Bounds along a uniform stretch of LiHe₂H⁶⁺ (line)

Two electrons move in the continuum around fixed nuclei: Li, He(1), H and He(2) lie on a line in that order, with spacing R. In atomic units Ĥ = h₁ + h₂ + 1/r₁₂ + 15.5/R, with h = −∇²/2 − 3/r_Li − 2/r_He(1) − 1/r_H − 2/r_He(2), and the last term of Ĥ is the Coulomb energy among the centres. The point group is C∞v, of whose rotations about the z axis only multiples of 45° are used to sort the states. Enclose the lowest singlet and triplet at R = 0.8, 1.25 and 2, and the two-electron levels between those sizes.

Bounds are rounded outwards (lower ones down, upper ones up), with a²L rounded down and the tangents' coefficients up. Gaps come from the printed numbers.

Certified lower bounds on the lowest few levels of h are:

R | 1σ | 2σ | 3σ | 4σ | 1π
0.8 | −8.929 | −6.711 | −5.430 | −3.598 | −4.381
1.25 | −7.172 | −5.590 | −4.582 | −3.479 | −3.523
2 | −6.103 | −4.489 | −3.559 | −3.012 | −2.743

The electrons' repulsion is positive, so filling those levels gives a lower bound, called bare. Bazley's bound restores part of the repulsion, by the Cauchy–Schwarz inequality 1/r₁₂ ≥ (Q r₁₂ Q)⁻¹ on a set Q of orbital pairs. Correlated Gaussians give the upper bound. If that lies below Bazley's bound ρ on the next level of the same symmetry (or a later one, if several are treated together), their residual, weighted by the inverse kinetic energy, gives a third lower bound (Temple and Lehmann). The lowest singlet has no node and so is totally symmetric, while for other spins the lower bounds are taken over every symmetry and Gaussians are tried in the likeliest. The leading configurations' weights are uncertified. These first tables omit the Coulomb energy among the centres, and give in brackets the gap to the upper bound as a share of the trial function's mean electron repulsion W.

R | lowest singlet found | W | bare | Bazley | ρ | best enclosure
0.8 | ¹Σ⁺ (1σ)² 96% | 1.439 | −17.858 | −16.383 (7.6%) | −14.598 | [−16.273971, −16.273843] (0.0089%)
1.25 | ¹Σ⁺ (1σ)² 89%, 1σ 2σ 9% | 1.251 | −14.344 | −12.960 (7.5%) | −11.769 | [−12.866002, −12.865881] (0.0097%)
2 | ¹Σ⁺ (1σ)² 87%, 1σ 2σ 10% | 1.396 | −12.206 | −10.684 (10%) | −10.028 | [−10.5395434, −10.5394694] (0.0053%)

R | lowest triplet found | W | bare | Bazley | ρ | best enclosure
0.8 | ³Σ⁺ 1σ 2σ 96% | 0.733 | −15.640 | −14.870 (2.6%) | −13.658 | [−14.851608, −14.851218] (0.053%)
1.25 | ³Σ⁺ 1σ 2σ 97% | 0.672 | −12.762 | −12.063 (2.1%) | −11.396 | [−12.049375, −12.048907] (0.070%)
2 | ³Σ⁺ 1σ 2σ 99% | 0.499 | −10.592 | −10.086 (2.7%) | −9.485 | [−10.072468, −10.072360] (0.022%)

R | triplet − singlet with Bazley's bounds | with the best
0.8 | [1.403843, 1.531782] | [1.422235, 1.422753]
1.25 | [0.802881, 0.911093] | [0.816506, 0.817095]
2 | [0.4534694, 0.611640] | [0.4670014, 0.4671834]

Scaling lengths by R turns R²Ĥ into a kinetic energy plus R times a fixed potential, so for the total energy R²E is concave. At each size a, adding the centres' unrounded energy gives totals L ≤ E ≤ U. Chords of a²L bound R²E from below, and the trial function, of kinetic energy T, gives the tangent a²T + a(U − T)R from above. U is raised by 0.0001, which covers the rounding of T for R ≥ a/2.

a | singlet [L, U] | T | a²L | tangent | halfway to the next size
0.8 | [3.1010, 3.1013] | 7.2965 | 1.9846 | 4.6698 − 3.3561R | E(1.025) ∈ [0.59, 1.18]
1.25 | [−0.4661, −0.4657] | 6.5688 | −0.7283 | 10.2638 − 8.7931R | E(1.625) ∈ [−2.26, −1.52]
2 | [−2.7896, −2.7893] | 6.8829 | −11.1584 | 27.5316 − 19.3444R | —

a | triplet [L, U] | T | a²L | tangent | halfway to the next size
0.8 | [4.5233, 4.5239] | 7.4049 | 2.8949 | 4.7392 − 2.3048R | E(1.025) ∈ [1.63, 2.27]
1.25 | [0.3506, 0.3512] | 6.9674 | 0.5478 | 10.8866 − 8.2702R | E(1.625) ∈ [−1.66, −0.98]
2 | [−2.3225, −2.3222] | 6.6061 | −9.2900 | 26.4244 − 17.8566R | —